Choosing N-representability conditions beyond P, Q and G: the valence electrons of H₂Al···H···H with H1 1.95 Å from Al and 0.89 Å from H5

The reacting complex H₂Al···H···H, with H1 1.95 Å from Al and 0.89 Å from H5, in a straight line. Bond lengths in Å: Al–H3, Al–H4 1.55. We keep 7 electrons in 8 localized ROHF/def2-SVP orbitals of the doublet, and freeze the other 10. Filled in the mean field: 1 = σ(H1–H5), 2 = σ(Al–H3), 3 = σ(Al–H4). Half filled: 4 = sp(Al) − s(H5). Empty: 5 = p(Al), 6 = σ*(Al–H3), 7 = σ*(Al–H4), 8 = σ*(Al–H1–H5).

H = Σ h_pq E_pq + ½ Σ (pq|rs)(E_pq E_rs − δ_qr E_ps), where E_pq = a_p†a_q + b_p†b_q, and a and b annihilate up and down electrons. Our bounds are for this finite model, defined by these rounded integrals, with h_pq = h_qp, (pq|rs) = (qp|rs) = (rs|pq) and all others zero. Repulsion integrals under 15 were replaced by their mean field. All energies are in millihartree.
h11 = −2184, h22 = −2086, h33 = −2086, h44 = −1842, h55 = −1693, h66 = −1531, h77 = −1531, h88 = −1528, h12 = −22, h13 = −22, h14 = −100, h18 = 119, h23 = −55, h24 = −36, h26 = 41, h27 = −70, h34 = −36, h36 = −70, h37 = 41, h46 = −33, h47 = −33, h48 = −64, h67 = −34, h68 = −38, h78 = −38
(11|11) = 577, (11|22) = 176, (11|33) = 176, (11|44) = 354, (11|55) = 209, (11|66) = 195, (11|77) = 195, (11|88) = 533, (22|22) = 546, (22|33) = 230, (22|44) = 245, (22|55) = 279, (22|66) = 434, (22|77) = 267, (22|88) = 198, (33|33) = 546, (33|44) = 245, (33|55) = 279, (33|66) = 267, (33|77) = 434, (33|88) = 198, (44|44) = 342, (44|55) = 266, (44|66) = 255, (44|77) = 255, (44|88) = 348, (55|55) = 312, (55|66) = 278, (55|77) = 278, (55|88) = 224, (66|66) = 393, (66|77) = 278, (66|88) = 212, (77|77) = 393, (77|88) = 212, (88|88) = 528
(14|14) = 70, (18|18) = 127, (24|24) = 19, (25|25) = 21, (26|26) = 95, (27|27) = 18, (34|34) = 19, (35|35) = 21, (36|36) = 18, (37|37) = 95, (45|45) = 27, (46|46) = 23, (47|47) = 23, (48|48) = 67, (56|56) = 20, (57|57) = 20, (67|67) = 23
(11|14) = −57, (11|18) = −76, (11|24) = 28, (11|34) = 28, (11|48) = −93, (11|67) = −23, (22|14) = 35, (22|24) = −45, (22|26) = −95, (22|36) = 35, (22|37) = 27, (22|46) = 54, (22|47) = −24, (22|48) = 50, (22|67) = 22, (22|68) = 34, (22|78) = −16, (33|14) = 35, (33|26) = 27, (33|27) = 35, (33|34) = −45, (33|37) = −95, (33|46) = −24, (33|47) = 54, (33|48) = 50, (33|67) = 22, (33|68) = −16, (33|78) = 34, (44|14) = 17, (44|18) = −16, (44|24) = 24, (44|34) = 24, (44|67) = −19, (55|14) = 40, (55|18) = −15, (55|26) = 23, (55|37) = 23, (55|48) = 45, (66|14) = 37, (66|24) = −29, (66|26) = −69, (66|36) = 21, (66|37) = 23, (66|46) = 29, (66|48) = 46, (66|67) = 16, (66|68) = 19, (77|14) = 37, (77|26) = 23, (77|27) = 21, (77|34) = −29, (77|37) = −69, (77|47) = 29, (77|48) = 46, (77|67) = 16, (77|78) = 19, (88|14) = −38, (88|18) = −83, (88|24) = 26, (88|34) = 26, (88|48) = −80, (88|67) = −19
(14|18) = −45, (14|48) = 54, (18|48) = −19, (24|26) = 30, (25|56) = 17, (26|28) = 16, (26|46) = −23, (34|37) = 30, (35|57) = 17, (37|38) = 16, (37|47) = −23, (45|58) = 16

How cheaply can we bound the energy E of the lowest doublet to within 0.7? The variational 2-RDM (two-electron reduced density matrix) lower bound, or bootstrap, is a semidefinite program. Its unknowns are the one- and two-body moments (expectation values), and it minimizes ⟨H⟩ under conditions that the true state meets. The moments that it finds, the minimizer, need not be those of any state. They can be taken real, and averaged over spin rotations and the changes of orbitals' signs that leave H unchanged. For an open shell, averaging over rotations makes the program smaller but the bound weaker. We start with the sum rules ⟨N⟩ = 7, ⟨E_pq N⟩ = 7⟨E_pq⟩ and ⟨S²⟩ = ¾, and with ⟨O†O⟩ ≥ 0 for every O that removes two electrons (the P condition), adds two (Q) or moves one (G). At each step we try further conditions, going on to larger ones, up to a limit, if none gains much. We shortlist them by their results, and from that list keep the cheapest that meets the target, or else the cheapest that gains at least three quarters as much as the best.

For orbital 1, say, α1 = a1†a1, β1 = b1†b1, α1′ = 1 − α1, n1 = E11, m1 = 2 − n1, q1 = n1 − 1, S1 is its spin, and z1, s1 and d1 project on zero, single and double occupation. A configuration lists the number of electrons in each orbital. The upper bound comes from a truncated configuration-interaction (CI) trial state, here multireference CISD (up to two electrons moved from 22210000, 12210001 or 02210002), at −9019.04. Its main configurations, with their weights rounded down, are 22210000 96.0%, 12210001 0.91%, 02210002 0.84%, 20210200 0.66%, 22010020 0.66%, 02220001 0.16%. We build several such states with the help of full CI, which is affordable here, and pick one with a small error. Full CI also guides the search, by showing how much is left to gain. Numbers are computed in floating point unless they are called proved. Proved bounds are rounded outwards. Unproved energies and gains can be off by 1 in their last digit, as we round them so that they add up. Working uses the printed numbers, an expectation value given without working uses the unrounded moments, and a 0 may be a small number rounded.

Step 1. P, Q and G give −9028.15, which leaves a gap of 9.11. We show a few of the moments, rounded, in units of 10⁻⁴. We mostly pick ones that differ a lot from the trial state's, or that a test below depends on.
moment | meaning | trial state | minimizer
d8 | σ*(Al–H1–H5) doubly occupied | 89 | 161
n5 | electrons in p(Al) | 20 | 563
q4 | excess electrons in orbital 4 | 27 | −399
z1 | σ(H1–H5) empty | 104 | 172
S1·S4 | spin correlation of σ(H1–H5) and orbital 4 | −45 | −112
S4·S8 | spin correlation of orbital 4 and σ*(Al–H1–H5) | −49 | −100
E81 | an electron from σ(H1–H5) to σ*(Al–H1–H5) | −20 | −27
Against the trial state, the minimizer changes the terms of H that move no electrons by +21.1. Among the others, it saves most on moving an electron from σ(H1–H5) to σ*(Al–H1–H5) (−4.4), then a pair from σ(H1–H5) to σ*(Al–H1–H5) (−2.7), then an electron from orbital 4 to σ*(Al–H1–H5) (−2.1).

To find the numbered tests, we scan thousands of simple inequalities at the minimizer, and pick a few that it breaks, favouring short ones with a large estimated gain.

(1) Let T = S1 + S4 + S8, the spin of σ(H1–H5), orbital 4 and σ*(Al–H1–H5), and X = s4 − s1 − s8. If just 4 is singly occupied, X = 1 and a spin is left over, so T² ≥ ¾. Otherwise X ≤ 0. So T² ≥ ¾X.
⟨T² − ¾X⟩ = ⟨(3/2) s1 + (3/2) s8 + 2 S1·S4 + 2 S1·S8 + 2 S4·S8⟩ = (3/2)(22) + (3/2)(16) + 2(−112) + 2(4) + 2(−100) = −359, which is impossible. The trial state gives 185. Mixing in 359/544 ≈ 66% of the trial state would repair it, so alone it can close at most that much of the gap.

(2) An odd number of electrons in orbital 4 leaves a net spin. With Y = q4 and T = 2 S1 + S4, Y + 2Tz is odd, so its square is at least 1, and averaging over rotations gives 3Y² + 4T² ≥ 3.
⟨Y²⟩ = ⟨1 − s4⟩ = 10000 − 9497 = 503
⟨T²⟩ = ⟨3 s1 + ¾ s4 + 4 S1·S4⟩ = 3(22) + ¾(9497) + 4(−112) ≈ 6741
⟨3Y² + 4T² − 3⟩ = 3(503) + 4(6741) − 30000 = −1527, which is impossible. The trial state gives 460. So alone it can close at most 1527/1987 ≈ 77% of the gap.

(3) The spin of σ*(Al–H1–H5) can't pair fully with orbital 4 and σ*(Al–H4) at once. They have spin j ≤ 1, and its product with a spin ½ is at least −(j + 1)/2. So S8·(S4 + S7) ≥ −s8.
⟨s8 + S4·S8 + S7·S8⟩ = 16 + (−100) + (−4) = −88, which is impossible. The trial state gives 67. So alone it can close at most 88/155 ≈ 57% of the gap.

Erdahl's T1 condition is ⟨O†O + OO†⟩ ≥ 0 for any sum O of products of three annihilators. The three-body terms cancel. T2 is like T1, but for products of a creator followed by two annihilators. T2′ extends T2 by letting each of its two squares add its own single annihilators, on any of the same orbitals, to O. Braces limit O to some orbitals. Three sets in braces give the orbitals for each of O's three factors. We can ask that a few orbitals have a positive reduced density matrix, with only the electron numbers and spins that the other orbitals can complete. Its higher moments are new unknowns, shared with any other condition on those orbitals.
A condition's cost is its number of Lagrange multipliers: one for an equation or inequality, and r(r + 1)/2 for each spin block with r rows, which makes 6304 for P, Q and G. Its least eigenvalue is that of its matrix at the current minimizer, in the moments' units, with a row for each distinct product of operators. Its gain is the rise in the bound when we add it and solve again. A density matrix has a row for each allowed state. Higher moments are chosen to make the least eigenvalue as large as possible, even where kept conditions share them.
To search for good orbitals for a type of condition, we estimate the gains of many choices, solve with up to three of the most promising, and list the best. Other candidates may just take the orbitals of a numbered test. In all we solve with 16 conditions, and list 11.
condition | cost | least eigenvalue | gain
(2) alone | 1 | – | 0.38
(3) alone | 1 | – | 0.37
(1) alone | 1 | – | 0.69
density matrix of {1,4} | 15 | −17 | 0.41
density matrix of {1,4,8} | 105 | −6.8 | 2.94
T1 on {1,4,5,8} | 220 | −75 | 2.42
density matrices of all pairs | 420 | −17 | 1.12
T2 on {1,4,8} | 423 | −109 | 2.54
T2′ on {1,4,8} | 606 | −132 | 2.85
density matrix of {1,4,7,8} | 944 | −1.9 | 3.44
T2 on {1,4,8}†{1,8}{1,2,3,4,8} | 1407 | −110 | 2.59
We keep the density matrix of {1,4,8}, and the gap falls to 6.17.

Step 2.
moment | meaning | trial state | minimizer
d7 | σ*(Al–H4) doubly occupied | 76 | 113
n5 | electrons in p(Al) | 20 | 345
q4 | excess electrons in orbital 4 | 27 | −212
z2 | σ(Al–H3) empty | 90 | 147
E62² | a pair from σ(Al–H3) to σ*(Al–H3) | −1631 | −1817

(4) This tests the amplitude for moving an electron from σ(Al–H3) to σ(Al–H4) with the T2 operators u = b2†a2a4, v = b2†a3a4 and w = b3†a2a4, writing (u,v) for ⟨u†v + vu†⟩.
(u,u) = ⟨α2β2′α4 + α2′β2α4′⟩ = ⟨½ m2 − z2 + ⅔ S2·S4⟩ = ½(305) − 147 + ⅔(−32) ≈ −15.8, which is already impossible
(v,v) = ⟨β2′α3α4 + β2α3′α4′⟩ = ⟨¼ m2 + ¼ m3 − ¼ m2m3 + ¼ m2q4 − ¼ m3q4 + ⅓ S2·S3 + ⅓ S2·S4 + ⅓ S3·S4⟩ = ¼(305) + ¼(305) − ¼(262) + ¼(−32) − ¼(−32) + ⅓(−1) + ⅓(−32) + ⅓(−32) ≈ 65
(w,w) = ⟨α2β3′α4 + α2′β3α4′⟩ = ⟨¼ m2 + ¼ m3 − ¼ m2m3 − ¼ m2q4 + ¼ m3q4 + ⅓ S2·S3 + ⅓ S2·S4 + ⅓ S3·S4⟩ = ¼(305) + ¼(305) − ¼(262) − ¼(−32) + ¼(−32) + ⅓(−1) + ⅓(−32) + ⅓(−32) ≈ 65
(u,v) = ⟨−a3†a2 + a3†a2β2′ + a3†a2α4⟩ = ⟨−⅓ E32 + ½ E32m2 + ⅙ E32q4 − ⅙ E42E34⟩ = −⅓(37) + ½(17) + ⅙(−17) − ⅙(139) ≈ −29.8
(u,w) = ⟨b3†b2α2′ − b3†b2α4⟩ = ⟨−⅓ E32 + ½ E32m2 − ⅓ E32q4 − ⅙ E42E34⟩ = −⅓(37) + ½(17) − ⅓(−17) − ⅙(139) ≈ −21.3
(v,w) = ⟨−a3†b3†b2a2⟩ = ⟨−½ E32²⟩ = −½(111) = −55.5
For O = 2u + v + w, (O,O) = 4(−15.8) + 65 + 65 + 4(−29.8) + 4(−21.3) + 2(−55.5) ≈ −249, which is impossible. The trial state gives 160.

(5) An odd number of electrons in orbital 4 leaves a net spin. With Y = q4 and T = 2 S2 + 2 S3 + S4, Y + 2Tz is odd, so 3Y² + 4T² ≥ 3.
⟨Y²⟩ = ⟨1 − s4⟩ = 10000 − 9720 = 280
⟨T²⟩ = ⟨3 s2 + 3 s3 + ¾ s4 + 8 S2·S3 + 4 S2·S4 + 4 S3·S4⟩ = 3(11) + 3(11) + ¾(9720) + 8(−1) + 4(−32) + 4(−32) = 7092
⟨3Y² + 4T² − 3⟩ = 3(280) + 4(7092) − 30000 = −792, which is impossible. The trial state gives 196.

(6) W = S7·S8 − S5·S7 vanishes unless σ*(Al–H4) has an unpaired electron. If only orbital 8 has one too, W ≥ −¾, and if only 5 has, W ≥ −¼. If both have, W is 0 in the quartet and ±½√3 in the doublets. So, rounding down, W ≥ −⅞ s7.
⟨⅞ s7 + S7·S8 − S5·S7⟩ = ⅞(24) + (−27) − 16 = −22, which is impossible. The trial state gives 12.4. So alone it can close at most 22/34.4 ≈ 64% of the gap.

Occupation probabilities are only the diagonal of a density matrix: each pattern of up and down electrons on the orbitals gets a nonnegative probability.
We solve with 21 conditions, and list 12.
condition | cost | least eigenvalue | gain
(6) alone | 1 | – | 0.03
occupation probabilities of {2,3,4} | 36 | −1.0 | 0.05
T2 on {2,3}†{4}{2,3} | 46 | −56 | 0.22
density matrix of {2,3,4} | 105 | −4.1 | 0.33
T2 on {6,7}†{6,7}{4,7,8} | 308 | −34 | 0.56
(4) for every choice of orbitals | 336 | – | 0.13
T2 on {2,3,4} | 423 | −56 | 0.27
T2′ on {2,3,4} | 606 | −56 | 0.28
T1 on {2,3,4,6,7} | 875 | −68 | 0.96
T1 on {2,3,4,6,7,8} | 2695 | −74 | 1.92
T2′ on {2,3,4,7} | 2928 | −83 | 1.30
T2 on {2,3,4,6,7,8}†{6,7}{2,3,4} | 3294 | −52 | 1.47
We keep T1 on {2,3,4,6,7,8}, and the gap falls to 4.25.

Step 3.
moment | meaning | trial state | minimizer
n5 | electrons in p(Al) | 20 | 273
q4 | excess electrons in orbital 4 | 27 | −134
S5·S6 | spin correlation of p(Al) and σ*(Al–H3) | 0 | 16
S5·S7 | spin correlation of p(Al) and σ*(Al–H4) | 0 | 16
E62² | a pair from σ(Al–H3) to σ*(Al–H3) | −1631 | −1761

(7) The spin of p(Al) can couple to σ*(Al–H4) only while that holds one electron, and S5·S7 is −¾ in a singlet and ¼ in a triplet. So S5·S7 ≤ ¼ s7.
⟨¼ s7 − S5·S7⟩ = ¼(26) − 16 = −9.5, which is impossible. The trial state gives 4.4.

(8) While p(Al) holds one electron, the other orbitals have spin 0 or 1, to make ½ in all. Then S5·S = ½(S² + S5² − (S − S5)²) is ¾ or −¼. So S5·S ≤ ¾ s5.
⟨S5·S⟩ = ⟨¾ s5 + S1·S5 + S2·S5 + S3·S5 + S4·S5 + S5·S6 + S5·S7 + S5·S8⟩ = ¾(121) + 1 + 5 + 5 + 14 + 16 + 16 + 1 ≈ 149
⟨¾ s5 − S5·S⟩ = ¾(121) − 149 ≈ −58, which is impossible. The trial state gives 0.

We solve with 17 conditions, and list 12.
condition | cost | least eigenvalue | gain
(8) alone | 1 | – | 0.10
(8) for every choice of orbitals | 8 | – | 0.11
density matrix of {5,7} | 15 | −5.0 | 0.01
occupation probabilities of {2,3,4} | 36 | −0.31 | 0.01
density matrices of all pairs | 420 | −5.0 | 0.10
T2 on {3,4,7} | 423 | −20 | 0.10
density matrices of {2,3,4,6} and {2,3,4,7} | 1888 | −0.70 | 1.36
T2 on {2,3}†{2,3,4,6,8}{2,4,6,7,8} | 2811 | −25 | 0.44
T2′ on {2,3,4,7} | 2928 | −34 | 0.46
T2 on {2,3,4,6,7,8}†{6,7}{2,3,4} | 3294 | −19 | 0.33
T1 on {2,3,4,5,6,7,8} | 6958 | −32 | 1.03
T2′ on {2,3,4}†{1,2,3,6}{2,4,6,7,8} | 8829 | −50 | 0.77
We keep the density matrices of {2,3,4,6} and {2,3,4,7}, and the gap falls to 2.89.

Step 4.
moment | meaning | trial state | minimizer
n5 | electrons in p(Al) | 20 | 149
m1m2 | holes in σ(H1–H5) times holes in σ(Al–H3) | 5 | 229
S6·S8 | spin correlation of σ*(Al–H3) and σ*(Al–H1–H5) | −3 | −21
E62² | a pair from σ(Al–H3) to σ*(Al–H3) | −1631 | −1724
E76n8 | an electron from σ*(Al–H3) to σ*(Al–H4), times electrons in σ*(Al–H1–H5) | 1 | −57
Against the trial state, the minimizer changes the terms of H that move no electrons by +7.03. Among the others, it saves most on moving a pair from σ(Al–H3) to σ*(Al–H3) (−0.88), then a pair from σ(Al–H4) to σ*(Al–H4) (−0.88), then two electrons from σ(Al–H3) to σ*(Al–H3) and σ*(Al–H1–H5) (−0.67).

(9) This tests the amplitude for moving an electron from σ*(Al–H3) to σ*(Al–H4) with the T2 operators u = b6†a6a8, v = b7†a7a8, w = b6†a7a8 and x = b7†a6a8.
(u,u) = ⟨α6β6′α8 + α6′β6α8′⟩ = ⟨½ n6 − d6 + ⅔ S6·S8⟩ = 2
(v,v) = ⟨α7β7′α8 + α7′β7α8′⟩ = ⟨½ n7 − d7 + ⅔ S7·S8⟩ = 2
(w,w) = ⟨β6′α7α8 + β6α7′α8′⟩ = ⟨½ n6 − ¼ n6n7 − ¼ n6n8 + ¼ n7n8 + ⅓ S6·S7 + ⅓ S6·S8 + ⅓ S7·S8⟩ = 81
(x,x) = ⟨α6β7′α8 + α6′β7α8′⟩ = ⟨½ n7 − ¼ n6n7 + ¼ n6n8 − ¼ n7n8 + ⅓ S6·S7 + ⅓ S6·S8 + ⅓ S7·S8⟩ = 81
(u,v) = ⟨−a6†b7†b6a7⟩ = ⟨⅔ S6·S7⟩ = 4
(u,w) = ⟨−a7†a6β6 + a7†a6α8⟩ = ⟨−½ n6E76 + ⅙ E76n8 − ⅙ E86E78⟩ = −11
(u,x) = ⟨b7†b6 − b7†b6α6 − b7†b6α8⟩ = ⟨½ E76 − ½ n6E76 − ⅓ E76n8 − ⅙ E86E78⟩ = 24
(v,w) = ⟨b7†b6 − b7†b6α7 − b7†b6α8⟩ = ⟨½ E76 − ½ E76n7 − ⅓ E76n8 − ⅙ E86E78⟩ = 24
(v,x) = ⟨−a7†a6β7 + a7†a6α8⟩ = ⟨−½ E76n7 + ⅙ E76n8 − ⅙ E86E78⟩ = −11
(w,x) = ⟨−a7†b7†b6a6⟩ = ⟨−½ E76²⟩ = −18
For O = 4u − 4v + w − x, (O,O) = 16(2) + 16(2) + 81 + 81 − 32(4) + 8(−11) − 8(24) − 8(24) + 8(−11) − 2(−18) = −426, which is impossible. The trial state gives 338.

We solve with 8 conditions, and list 6.
condition | cost | least eigenvalue | gain
T2 on {6,7}†{8}{6,7} | 46 | −13 | 0.02
density matrices of all pairs | 420 | −1.5 | 0.01
T2 on {1,3,4,8} | 2380 | −36 | 0.13
T2′ on {1,4,6,8} | 2928 | −46 | 0.31
T1 on {1,2,3,4,6,7,8} | 6958 | −51 | 0.71
T1 on {2,3,4,5,6,7,8} | 6958 | −21 | 0.36
We keep T1 on {1,2,3,4,6,7,8}, and the gap falls to 2.18.

Step 5.
moment | meaning | trial state | minimizer
d5 | p(Al) doubly occupied | 10 | 39
n5 | electrons in p(Al) | 20 | 131
m1m2 | holes in σ(H1–H5) times holes in σ(Al–H3) | 5 | 168
E62² | a pair from σ(Al–H3) to σ*(Al–H3) | −1631 | −1704
E54E85 | electrons from orbital 4 to p(Al) and from p(Al) to σ*(Al–H1–H5) | 0 | −40

(10) This tests the amplitude for moving an electron from orbital 4 to σ*(Al–H1–H5) with the T2 operators u = b5†a5a8, v = b6†a6a8, w = b7†a7a8 and x = b8†a4a8.
(u,u) = ⟨α5β5′α8 + α5′β5α8′⟩ = ⟨½ n5 − d5 + ⅔ S5·S8⟩ = 15
(v,v) = ⟨α6β6′α8 + α6′β6α8′⟩ = ⟨½ n6 − d6 + ⅔ S6·S8⟩ = 4
(w,w) = ⟨α7β7′α8 + α7′β7α8′⟩ = ⟨½ n7 − d7 + ⅔ S7·S8⟩ = 4
(x,x) = ⟨α4α8β8′ + α4′α8′β8⟩ = ⟨½ n8 − d8 + ⅔ S4·S8⟩ = 25
(u,v) = ⟨−a5†b6†b5a6⟩ = ⟨⅔ S5·S6⟩ = 7
(u,w) = ⟨−a5†b7†b5a7⟩ = ⟨⅔ S5·S7⟩ = 7
(u,x) = ⟨−a5†b8†b5a4⟩ = ⟨−⅙ E84n5 − ⅓ E54E85⟩ = 11
(v,w) = ⟨−a6†b7†b6a7⟩ = ⟨⅔ S6·S7⟩ = 2
(v,x) = ⟨−a6†b8†b6a4⟩ = ⟨−⅙ E84n6 − ⅓ E64E86⟩ = −5
(w,x) = ⟨−a7†b8†b7a4⟩ = ⟨−⅙ E84n7 − ⅓ E74E87⟩ = −5
For O = u − v − w − x, (O,O) = 15 + 4 + 4 + 25 − 2(7) − 2(7) − 2(11) + 2(2) + 2(−5) + 2(−5) = −18, which is impossible. The trial state gives 31. So alone it can close at most 18/49 ≈ 37% of the gap.

We solve with 14 conditions, and list 10.
condition | cost | least eigenvalue | gain
(10) alone | 1 | – | 0.02
(10) with any coefficients | 10 | −5.4 | 0.02
occupation probabilities of {4,5,7} | 36 | 0.49 | 0.00
density matrices of {3,5,7}, {4,5,6}, {4,5,7} and {5,6,7} | 420 | −0.97 | 0.06
T2 on {5,6,7}†{5,7}{3,4,5,6,7,8} | 2208 | −17 | 0.07
T2′ on {1,4,5,8} | 2928 | −20 | 0.08
T1 on {2,3,4,5,6,7,8} | 6958 | −17 | 0.28
all of T1 | 15792 | −17 | 0.39
T2 on {5,6,7,8}†{1,2,4,5,6,7}{2,4,5,6,7,8} | 21336 | −19 | 0.14
T2 on {1,2,4,5,6,7,8}†{4,6,7,8}{1,2,4,5,6,7,8} | 47341 | −20 | 0.42
We keep all of T1, and the gap falls to 1.79.

Step 6.
moment | meaning | trial state | minimizer
d5 | p(Al) doubly occupied | 10 | 25
m1m2 | holes in σ(H1–H5) times holes in σ(Al–H3) | 5 | 157
m1m3 | holes in σ(H1–H5) times holes in σ(Al–H4) | 5 | 157
S4·S5 | spin correlation of orbital 4 and p(Al) | 0 | 13
E62² | a pair from σ(Al–H3) to σ*(Al–H3) | −1631 | −1701

(11) The spin of orbital 4 can couple to p(Al) only while that holds one electron. So S4·S5 ≤ ¼ s5.
⟨¼ s5 − S4·S5⟩ = ¼(25) − 13 = −6.75, which is impossible. The trial state gives 0.

We solve with 9 conditions, and list 7.
condition | cost | least eigenvalue | gain
density matrix of {4,5} | 15 | −3.3 | 0.01
occupation probabilities of {6,7,8} | 36 | 0.04 | 0.00
density matrices of all pairs | 420 | −3.3 | 0.01
density matrix of {1,4,6,8} | 944 | −0.39 | 0.24
T2 on {1,4,6,7,8} | 9150 | −19 | 0.16
T2′ on {1,4,6,7,8} | 10455 | −43 | 0.39
T2 on {1,2,4,5,6,7,8}†{4,6,7,8}{1,2,4,5,6,7,8} | 47341 | −21 | 0.26
We keep T2′ on {1,4,6,7,8}, and the gap falls to 1.40.

Step 7.
moment | meaning | trial state | minimizer
n5 | electrons in p(Al) | 20 | 61
s4 | orbital 4 singly occupied | 9938 | 9900
m1n5 | holes in σ(H1–H5) times electrons in p(Al) | 1 | 49
E62² | a pair from σ(Al–H3) to σ*(Al–H3) | −1631 | −1695
E73² | a pair from σ(Al–H4) to σ*(Al–H4) | −1631 | −1695
Against the trial state, the minimizer changes the terms of H that move no electrons by +4.03. Among the others, it saves most on moving a pair from σ(Al–H3) to σ*(Al–H3) (−0.60), then a pair from σ(Al–H4) to σ*(Al–H4) (−0.60), then two electrons from σ(Al–H3) to σ*(Al–H3) and σ*(Al–H1–H5) (−0.25).

We solve with 5 conditions, and list 4.
condition | cost | least eigenvalue | gain
density matrices of all pairs | 420 | −1.3 | 0.00
density matrix of {1,2,4,8} | 944 | −0.18 | 0.06
T2′ on {1,3,4,7,8} | 10455 | −9.7 | 0.06
T2 on {1,2,4,5,6,7,8}†{4,6,7,8}{1,2,4,5,6,7,8} | 47341 | −5.5 | 0.03
The last addition has cut the gain of T2 on {1,2,4,5,6,7,8}†{4,6,7,8}{1,2,4,5,6,7,8} from 0.26 to 0.03. We keep the density matrix of {1,2,4,8}, and the gap falls to 1.34.

Step 8.
moment | meaning | trial state | minimizer
n5 | electrons in p(Al) | 20 | 58
s4 | orbital 4 singly occupied | 9938 | 9904
m1m3 | holes in σ(H1–H5) times holes in σ(Al–H4) | 5 | 58
E62² | a pair from σ(Al–H3) to σ*(Al–H3) | −1631 | −1691
E73² | a pair from σ(Al–H4) to σ*(Al–H4) | −1631 | −1693

We solve with 6 conditions, and list 4.
condition | cost | least eigenvalue | gain
occupation probabilities of {4,5,8} | 36 | 0.16 | 0.00
density matrix of {1,3,4,8} | 944 | −0.21 | 0.09
T2 on {2,3,4,6,7,8} | 27531 | −6.6 | 0.14
T2 on {1,2,3,4,6,7,8}†{1,2,3,6,7}{2,3,4,7,8} | 50239 | −12 | 0.17
We keep T2 on {2,3,4,6,7,8}, and the gap falls to 1.20.

We stop here, at our limit of eight steps.

These eight additions cost 66368, and fall short of the target. Leaving out each addition in turn would lose 0.00, 0.00, 0.09, 0.00, 0.24, 0.17, 0.05 and 0.14. For comparison, P, Q and G would leave 2.62 with all of T1 at a cost of 15792, or 0.54 with all of T2′ at a cost of 164856.

For the member of the multiplet with Sz = S, which S₊ annihilates, instead of the average over rotations, P, Q and G alone would cost 18200 and leave an energy gap of 3.97.

For the conditions that we kept, the Lagrange multipliers write H as a constant plus terms with nonnegative expectation values (a sum-of-squares certificate, too long to print). Rounding them and the trial state, checking in exact arithmetic and rounding the result outwards proves −9020.25 ≤ E ≤ −9019.03.
Evaluating the certificate in the trial state shows where the remaining gap is, rounded so as to add up: 0.13 in P, 0.13 in Q, 0.21 in G, 0.13 in the density matrices of {2,3,4,6} and {2,3,4,7}, 0.22 in all of T1, 0.07 in T2′ on {1,4,6,7,8}, 0.04 in the density matrix of {1,2,4,8} and 0.27 in T2 on {2,3,4,6,7,8}. The other conditions have under 0.01 each. Full CI gives −9019.41, so 0.37 of the gap is the trial state's own error.